Raising a lower bound with dressed operators: two N–H σ bonds and one lone pair of the cation [NH3+]CF

The cation CH₅FN⁺ (SMILES [NH3+]CF). Bond lengths in Å: N–H4, N–H5 1.03. We keep 6 electrons in 5 localized RHF/cc-pVDZ orbitals, and freeze the other 20. Filled in the mean field: 1 = σ(N–H4), 2 = σ(N–H5), 3 = p(F). Empty: 4 = σ*(N–H4), 5 = σ*(N–H5).

Let a_p and b_p remove an up and a down electron from orbital p, and E_pq = a_p†a_q + b_p†b_q. Then H = Σ h_pq E_pq + ½ Σ (pq|rs) (E_pq E_rs − δ_qr E_ps) is defined by these rounded integrals, with h_pq = h_qp and (pq|rs) = (qp|rs) = (rs|pq). Any others are set to zero. That can drop small repulsion integrals, apart from their mean field, which we add to h. With that and the rounding, this H is only a model of the active space. Energies are in millihartree.
h11 = −3285, h22 = −3337, h33 = −2599, h44 = −2192, h55 = −2245, h12 = −175, h13 = 14, h14 = −339, h15 = −46, h23 = −4, h24 = −30, h25 = −304, h34 = −5, h35 = −2, h45 = −17
(11|11) = 779, (11|22) = 503, (11|33) = 197, (11|44) = 672, (11|55) = 452, (22|22) = 778, (22|33) = 229, (22|44) = 454, (22|55) = 670, (33|33) = 881, (33|44) = 189, (33|55) = 217, (44|44) = 659, (44|55) = 410, (55|55) = 658
(12|12) = 27, (14|14) = 163, (15|15) = 20, (24|24) = 20, (25|25) = 164, (34|34) = 2, (45|45) = 15
(11|12) = 26, (11|13) = 7, (11|14) = 56, (11|15) = 8, (11|24) = 25, (11|25) = 124, (11|34) = −10, (22|12) = 28, (22|14) = 123, (22|15) = 26, (22|23) = −4, (22|24) = 8, (22|25) = 55, (22|34) = −2, (22|35) = −4, (33|12) = −7, (33|13) = −4, (33|14) = 28, (33|15) = −2, (33|23) = −2, (33|24) = −10, (33|25) = 11, (33|34) = 26, (33|35) = 8, (33|45) = −5, (44|12) = 15, (44|13) = 7, (44|14) = −6, (44|15) = 3, (44|24) = 19, (44|25) = 108, (44|34) = −11, (44|45) = −5, (55|12) = 15, (55|14) = 107, (55|15) = 19, (55|23) = −2, (55|24) = 3, (55|25) = −7, (55|34) = −2, (55|35) = −3, (55|45) = −4
(12|14) = 8, (12|15) = 20, (12|24) = 20, (12|25) = 8, (12|45) = 16, (13|14) = −4, (14|24) = −5, (14|25) = 56, (14|34) = 4, (14|45) = −4, (15|24) = 15, (15|25) = −4, (15|45) = 15, (23|25) = −2, (24|25) = 2, (24|45) = 15, (25|45) = −4

E₀ is the lowest energy of this finite-basis H for 6 electrons with total spin 0. ⟨H⟩ is linear in the moments γ_pq = ⟨E_pq⟩ and Γ(pq|rs) = ⟨E_pq E_rs⟩ − δ_qr γ_ps, the spin-free one- and two-electron reduced density matrices (RDMs). As H is real, we can take the state to be real, with γ_pq = γ_qp and Γ(pq|rs) = Γ(rs|pq) = Γ(qp|sr). Minimizing ⟨H⟩ over all values of the moments that meet a chosen set of necessary conditions is a semidefinite program, and gives a lower bound (the variational 2-RDM method, or bootstrap).

Our operators are the excitations E_pq, the triplet excitations M_pq = √6 b_p†a_q, the singlet pairs S_pq = b_q a_p + b_p a_q, the triplet pairs T_pq = √6 a_q a_p, the hole pairs S† and T†, and c_p = √2 a_p and c†. The square roots only clear fractions. Averaging a state over all directions of its spin leaves γ and Γ unchanged, so we always do so, for trial states too. Then γ and Γ determine the averages of our operators' products. Normal ordering gives
⟨E_pq†E_rs⟩ = δ_pr γ_qs + Γ(qp|rs)
⟨M_pq†M_rs⟩ = 3δ_pr γ_qs − Γ(qp|rs) − 2Γ(qs|rp)
⟨S_pq†S_rs⟩ = Γ(pr|qs) + Γ(ps|qr)
⟨T_pq†T_rs⟩ = Γ(pr|qs) − Γ(ps|qr)
For holes, add 2δ_pq w_rs + 2δ_rs w_pq − δ_ps w_rq − δ_rq w_ps to each Γ(pq|rs), where w = δ − γ.

The N-representability conditions that we impose are:
- Sum rules, two for the number of electrons and one for the total spin: Σ γ_pp = 6, Σ_r Γ(pq|rr) = 5γ_pq and Σ_r Γ(pr|rq) = −γ_pq.
- Box bounds: 0 ≤ γ_pp ≤ 2, 0 ≤ Γ(pp|qq) ≤ 4, and any other γ is within ±1 and Γ within ±2.
- ⟨A†A⟩ ≥ 0 for each single operator A above.
- The square O†O has ⟨O†O⟩ ≥ 0 for every real combination O of the operators in a chosen basis, so that their moment matrix ⟨A†B⟩ is positive semidefinite. It has a block for each type of operator, and the constant 1 counts as type E. Complete blocks give the P (S, T), Q (S†, T†) and G (E, M) conditions.

This H is small enough to diagonalize, so we do that first. To make a trial state, we take the main kets of the exact lowest state, and optimize and round their amplitudes. This trial state, which we don't normalize, gives an upper bound. In its kets, pq creates the singlet pair a_p†b_q† + a_q†b_p†, and pp creates a_p†b_p†.
ψ = 200|11 22 33⟩ − 18|11 33 55⟩ − 17|22 33 44⟩ − 3|14 25 33⟩ − 2|12 33 44⟩ + 2|12 33 45⟩ + 2|33 44 55⟩ − |12 33 55⟩
Its energy is U ≈ −12374.906, and its correlation energy, counted from its first ket, is 33. The orbitals hold 1.98, 1.98, 2.00, 0.02 and 0.02 electrons. By the gap we mean U minus the lower bound, and by a gain or loss a rise or fall of the lower bound. We also solve with complete blocks beforehand, and use that bound and E₀ to judge our progress and decide when to stop.

We start with the operators that act only within orbitals {1, 2, 4, 5} or {3}:
Complete blocks: c, c†
Block E: all but E13, E23, E31, E32, E34, E35, E43 and E53
Block M: all but M13, M23, M31, M32, M34, M35, M43 and M53
Block S: all but S13, S23, S34 and S35
Block S†: all but S13†, S23†, S34† and S35†
Block T: all but T13, T23, T34 and T35
Block T†: all but T13†, T23†, T34† and T35†
The bound is then −12793.

The solver's cost grows with the size of the moment matrix, so here we add dressed operators: fixed combinations of up to 7 terms, each of which takes only one row. To find candidates, we take the matrix that each block would have if it were complete, as 1 − θ times its value at the minimizer plus θ times its value in ψ. We search it for small submatrices with a negative eigenvalue, and round the lowest eigenvectors of the most promising. There are three ways to use each: imposing only its own square, adding it to the basis as one operator, so that it can mix with the others in its block, and adding each of its terms separately. Each way includes the one before. At each step we try each candidate as one operator, and keep the one that gains most. Afterwards we compare the three ways for the winner and a random sample of the others. Choices are made before rounding, and ties or very near ties are broken arbitrarily. Gains, losses and computed bounds follow from the rounded gaps, so a very small gain or loss shows as zero. Moments, matrix entries, weights and other diagnostics are each rounded from unrounded values, so they can disagree in the last digits, or show as zero when small. Numbers are computed in floating point unless they are called proved. Proved bounds are rounded outwards, and the windows between them come from the printed numbers, as do percentages. By the minimizer we mean the optimal moments, taken near their analytic centre if they aren't unique.

The dual solution is a certificate: it writes ⟨H⟩ as the bound plus nonnegative terms, such as weighted squares. A term's slack is its value in ψ, so the slacks add up to the gap and show where the bound, or ψ, falls short. In a tight certificate, an operator's square can therefore have a large weight only if the operator nearly annihilates ψ. A certificate's split into squares isn't unique, so squares that we quote in different places can come from different splits.

Step 1. The gap is 418. We try 17 candidates, and show 6.
Terms with most slack, taking at most one from each block: 56(2 + Γ(33|34)) has 112; 18(2 − Γ(34|44)) has 36; 16(2 − Γ(11|34)) has 32.
The off-diagonal moments that lower the minimizer's energy most, relative to ψ, are Γ(33|34) = −2 (0.00 in ψ; coefficient 52 in ⟨H⟩, counting every term with this moment), Γ(34|44) = 2 (0.00 in ψ; coefficient −22 in ⟨H⟩), Γ(11|34) = 2 (0.00 in ψ; coefficient −20 in ⟨H⟩) and Γ(33|35) = −2 (0.00 in ψ; coefficient 16 in ⟨H⟩).
The minimizer has Γ(13|33) = 2 (0.00 in ψ; coefficient −8 in ⟨H⟩) and Γ(33|34) = −2 (0.00 in ψ; coefficient 52 in ⟨H⟩). For A = M31, B = M33, C = M34 and D = M44,
⟨A†A⟩ = 3γ11 − 2Γ(11|33) − Γ(13|31) = 0
⟨A†B⟩ = 3γ13 − 3Γ(13|33) = −6.00, ⟨B†B⟩ = 3γ33 − 3Γ(33|33) = 0.00
⟨A†C⟩ = 3γ14 − Γ(13|34) − 2Γ(14|33) = 0.00, ⟨B†C⟩ = 3γ34 − 3Γ(33|34) = 6.12, ⟨C†C⟩ = 3γ44 − 2Γ(33|44) − Γ(34|43) = 0.00
⟨A†D⟩ = −Γ(13|44) − 2Γ(14|43) = 6, ⟨B†D⟩ = −Γ(33|44) − 2Γ(34|43) = 0, ⟨C†D⟩ = −3Γ(34|44) = −6, ⟨D†D⟩ = 3γ44 − 3Γ(44|44) = 0.01
So O = A + B − C − D has ⟨O†O⟩ = −48, against less than 0.1 in ψ.
θ | O | ⟨O†O⟩ | in ψ | gain from its square | as one operator | as separate terms
0 | E13 + E31 − E34 + 0.9 E11 − 0.9 E14 − 0.9 E33 + 0.9 E44 | −43 | <0.1 | 144 | 156 | 324
0 | M31 + M33 − M34 − M44 | −48 | <0.1 | 104 | 183 | 338
0 | M33 − M34 | −12 | 0 | 112 | 233 | 233
0 | S34 − 0.8 S13 + 0.7 S14 − 0.7 S44 − 0.5 S11 + 0.5 S33 | −31 | 3.1 | 148 | 159 | 278
0 | S13† − S34† + 0.7 S11† − 0.7 S14† − 0.7 S33† + 0.5 S44† | −41 | 0.8 | 148 | 172 | 308
0 | T25† − T35† | −4.3 | <0.01 | 0 | 0 | 0
We keep M33 − M34. Since M34 puts an electron into the nearly full p(F), it nearly annihilates ψ, and its square averages to about 0 there.

Step 2. The gap is 184.5. We try 18 candidates, and show 5.
Off the diagonal, the energy is lowered most by Γ(11|34) = 2 (0.00 in ψ; coefficient −20 in ⟨H⟩), Γ(33|35) = −2 (0.00 in ψ; coefficient 16 in ⟨H⟩), Γ(11|13) = −2 (0.00 in ψ; coefficient 14 in ⟨H⟩) and Γ(13|14) = 2 (0.00 in ψ; coefficient −8 in ⟨H⟩).
The minimizer has Γ(35|55) = 2 (0.00 in ψ; coefficient −6 in ⟨H⟩), Γ(33|55) = 0.04, Γ(35|53) = −0.02 and Γ(55|55) = 0.02. For O = S35 − S55,
⟨O†O⟩ = [Γ(33|55) + Γ(35|53)] + 2Γ(55|55) − 4Γ(35|55) = 0.02 + 0.04 − 8.00 = −7.94, against 0.05 in ψ.
θ | O | ⟨O†O⟩ | in ψ | gain from its square | as one operator | as separate terms
0 | E11 − E22 + E23 + E32 | −16 | 0.1 | 16.0 | 36.0 | 36.7
0 | S35 − 0.7 S55 − 0.5 S22 + 0.4 S33 + 0.3 S23 | −13 | 1.6 | 21.9 | 39.5 | 91.4
0 | S35 − S55 | −7.9 | 0.05 | 12.0 | 50.5 | 50.5
0 | S13† + 0.5 S11† + 0.5 S12† + 0.5 S15† − 0.5 S33† | −16 | <0.1 | 43.7 | 81.6 | 81.6
0 | T25† − T35† | −6.6 | <0.01 | 4.0 | 4.2 | 4.2
We keep S13† + 0.5 S11† + 0.5 S12† + 0.5 S15† − 0.5 S33†. Since S33† puts an electron into the nearly full p(F), it nearly annihilates ψ, and its square averages to about 0 there.

Step 3. The gap is 102.9. We try 18 candidates, and show 5.
Terms with most slack: 22(2 + Γ(33|35)) has 44; 8.0(2 − Γ(13|14)) has 16; 5.0(2 − Γ(22|35)) has 10.
Off the diagonal, the energy is lowered most by Γ(33|35) = −2 (0.00 in ψ; coefficient 16 in ⟨H⟩), Γ(13|14) = 2 (0.00 in ψ; coefficient −8 in ⟨H⟩) and Γ(14|43) = −2 (0.00 in ψ; coefficient 8 in ⟨H⟩).
The minimizer has Γ(23|55) = 2 (0.00 in ψ; coefficient −4 in ⟨H⟩) and Γ(23|25) = 2 (0.00 in ψ; coefficient −4 in ⟨H⟩). For A = E23, B = E25, C = E32 and D = E55,
⟨A†A⟩ = γ33 + Γ(23|32) = 0.02
⟨A†B⟩ = γ35 + Γ(23|52) = 2.03, ⟨B†B⟩ = γ55 + Γ(25|52) = 0.02
⟨A†C⟩ = Γ(23|23) = 0.00, ⟨B†C⟩ = Γ(23|25) = 2, ⟨C†C⟩ = γ22 + Γ(23|32) = 0.00
⟨A†D⟩ = Γ(23|55) = 2, ⟨B†D⟩ = Γ(25|55) = 0.00, ⟨C†D⟩ = Γ(23|55) = 2, ⟨D†D⟩ = γ55 + Γ(55|55) = 0.04
So O = A − B + C − D has ⟨O†O⟩ = −16, against 0.1 in ψ.
θ | O | ⟨O†O⟩ | in ψ | gain from its square | as one operator | as separate terms
0 | E23 − E25 + E32 − E55 | −16 | 0.1 | 6.0 | 23.2 | 26.9
0 | M35 + 0.7 M22 − 0.7 M33 | −17 | <0.1 | 32.0 | 60.6 | 60.6
0 | M22 + M32 − M33 + M35 | −48 | <0.1 | 15.7 | 28.6 | 83.3
0 | S23 + 0.9 S35 − 0.7 S22 + 0.7 S33 − 0.6 S25 | −20 | 5.9 | 12.2 | 15.3 | 62.3
0.7 | S35 − 0.8 S25 + 0.7 S23 − 0.4 S22 + 0.4 S33 | −13 | 2.3 | 11.8 | 16.8 | 62.3
We keep M35 + 0.7 M22 − 0.7 M33.

Step 4. The gap is 42.3. We try 19 candidates, and show 6.
Terms with most slack: 8.0(2 − Γ(13|14)) has 16; 4.0(2 − Γ(22|23)) has 8; 4.0(2 − Γ(23|25)) has 8.
Off the diagonal, the energy is lowered most by Γ(13|14) = 2 (0.00 in ψ; coefficient −8 in ⟨H⟩), Γ(14|43) = −2 (0.00 in ψ; coefficient 8 in ⟨H⟩), Γ(22|23) = 2 (0.00 in ψ; coefficient −8 in ⟨H⟩) and Γ(23|25) = 2 (0.00 in ψ; coefficient −4 in ⟨H⟩).
The minimizer has Γ(25|53) = −2 (0.00 in ψ; coefficient 0 in ⟨H⟩) and Γ(23|55) = 1.00 (0.00 in ψ; coefficient −4 in ⟨H⟩). For A = T35, B = T25 and C = T15,
⟨A†A⟩ = Γ(33|55) − Γ(35|53) = 0.05
⟨A†B⟩ = Γ(23|55) − Γ(25|53) = 3.00, ⟨B†B⟩ = Γ(22|55) − Γ(25|52) = 0.00
⟨A†C⟩ = Γ(13|55) − Γ(15|53) = −1.50, ⟨B†C⟩ = Γ(12|55) − Γ(15|52) = 0.00, ⟨C†C⟩ = Γ(11|55) − Γ(15|51) = 0.05
So O = A − 0.9B + 0.4C has ⟨O†O⟩ = −6.5, against 0.06 in ψ.
θ | O | ⟨O†O⟩ | in ψ | gain from its square | as one operator | as separate terms
0.7 | E14 − 0.7 E31 + 0.7 E34 | −5.6 | 0.02 | 4.0 | 20.7 | 24.7
0 | M32 + 0.7 M22 + 0.7 M25 | −17 | <0.1 | 16.0 | 22.7 | 22.7
0.7 | S34 − 0.3 S11 | −2.0 | 0.37 | 13.5 | 18.5 | 18.5
0 | T35 − 0.9 T25 + 0.4 T15 | −6.5 | 0.06 | 4.1 | 4.7 | 4.7
0.7 | T14 − T34 | −5.9 | 0.05 | 2.0 | 2.6 | 2.6
0 | T12† + T13† | −8.0 | <0.01 | 2.7 | 2.7 | 2.7
We keep M32 + 0.7 M22 + 0.7 M25.

Step 5. The gap is 19.63. We try 12 candidates, and show 5.
Slack in each block or other part of the certificate, leaving out any that rounds to zero: box bounds 18.0, E 0.9, M 0.1, S 0.1, S† 0.2, T 0.1, T† 0.2.
Off the diagonal, the energy is lowered most by Γ(13|14) = 2 (0.00 in ψ; coefficient −8 in ⟨H⟩), Γ(14|43) = −2 (0.00 in ψ; coefficient 8 in ⟨H⟩) and Γ(11|25) = −0.021 (0.000 in ψ; coefficient 248 in ⟨H⟩).
The minimizer has Γ(13|14) = 2 (0.00 in ψ; coefficient −8 in ⟨H⟩), γ11 = 1.98, γ33 = 2.00, γ44 = 0.02, Γ(11|11) = 1.98, Γ(33|44) = 0.04 and Γ(34|43) = −0.02. For O = S11† − S34†,
⟨O†O⟩ = [4 − 4γ11 + 2Γ(11|11)] + [2 − γ33 − γ44 + Γ(33|44) + Γ(34|43)] − 4Γ(13|14) = 0.04 + 0.00 − 8.00 = −7.96, against 0.03 in ψ.
θ | O | ⟨O†O⟩ | in ψ | gain from its square | as one operator | as separate terms
0 | E14 + E34 | −4.0 | 0.02 | 1.99 | 2.01 | 2.01
0 | M14 + M31 | −12 | <0.1 | 15.93 | 18.04 | 18.04
0.7 | M31 + 0.9 M14 − 0.5 M44 | −14 | <0.1 | 15.49 | 18.04 | 18.04
0.7 | S34 + 0.6 S14 − 0.3 S11 | −3.2 | 0.37 | 9.47 | 17.84 | 17.84
0 | S11† − S34† | −8.0 | 0.03 | 15.93 | 18.02 | 18.02
We keep M14 + M31.

With 5 dressed operators, the bound is −12376.491 and the gap is 1.585. We stop here, because the gap meets our target of 1.964. We did try 15 more candidates, which would have gained up to 0.055, but we leave them out. The operators' squares alone would leave a gap of 213.7, and their separate terms (5 new operators) would leave 1.585.
For comparison, a greedy search with up to 5 plain operators picks these, with the gap after each: M34 → 184.5; M13 → 79.8; S35† → 14.36; M23 → 3.52; M31 → 1.707.

Completing every block, which gives all of P, Q and G, would leave a gap of 1.454. Adding the T1 and T2 conditions as well, ⟨O†O + OO†⟩ ≥ 0 for every cubic O, would leave 0.577.

The sum-of-squares certificate for the conditions that we chose, rounded to rational numbers and verified in exact arithmetic, proves E₀ ≥ −12376.492. These are some of its main squares:
weight | operator | slack
465 | E25 + 0.2 E11 + 0.18 E44 − 0.39 + … | 0.14
453 | E14 + 0.13 E22 − 0.13 E44 − 0.12 E11 + … | 0.12
83 | M25 − 0.22 M32 − 0.15 M11 + 0.13 M14 + … | 0.02
78 | M31 − 0.65 M14 − 0.3 M44 − 0.22 M11 + … | 0.01
50 | M14 + M31 + 0.18 M44 + 0.1 M33 + … | 0.02
46 | E11 − 0.97 E22 − 0.95 E12 + 0.94 E44 + … | 0.56
The sum E11 + E44 counts the electrons in σ(N–H4) and σ*(N–H4) together, and that number fluctuates much less than its parts: its variance is 0.00025 in ψ, against 0.031 for E11 alone.
The sum E11 + E44 counts the electrons in σ(N–H4) and σ*(N–H4) together, and that number fluctuates much less than its parts: its variance is 0.00025 in ψ, against 0.031 for E44 alone.
To see why E22 and E11 go together, note that E22|11 22 33⟩ = E11|11 22 33⟩. So this ket of ψ is annihilated by E22 − E11. Its square averages to 0.060 in ψ, against 4.0 for E22 alone.

With the trial state, we have proved −12376.492 ≤ E₀ ≤ −12374.906, a window of 1.586, or 4.8% of ψ's correlation energy. Our earlier diagonalization gave E₀ ≈ −12375.483, so the lower bound is off by 1.009 and the upper by 0.577.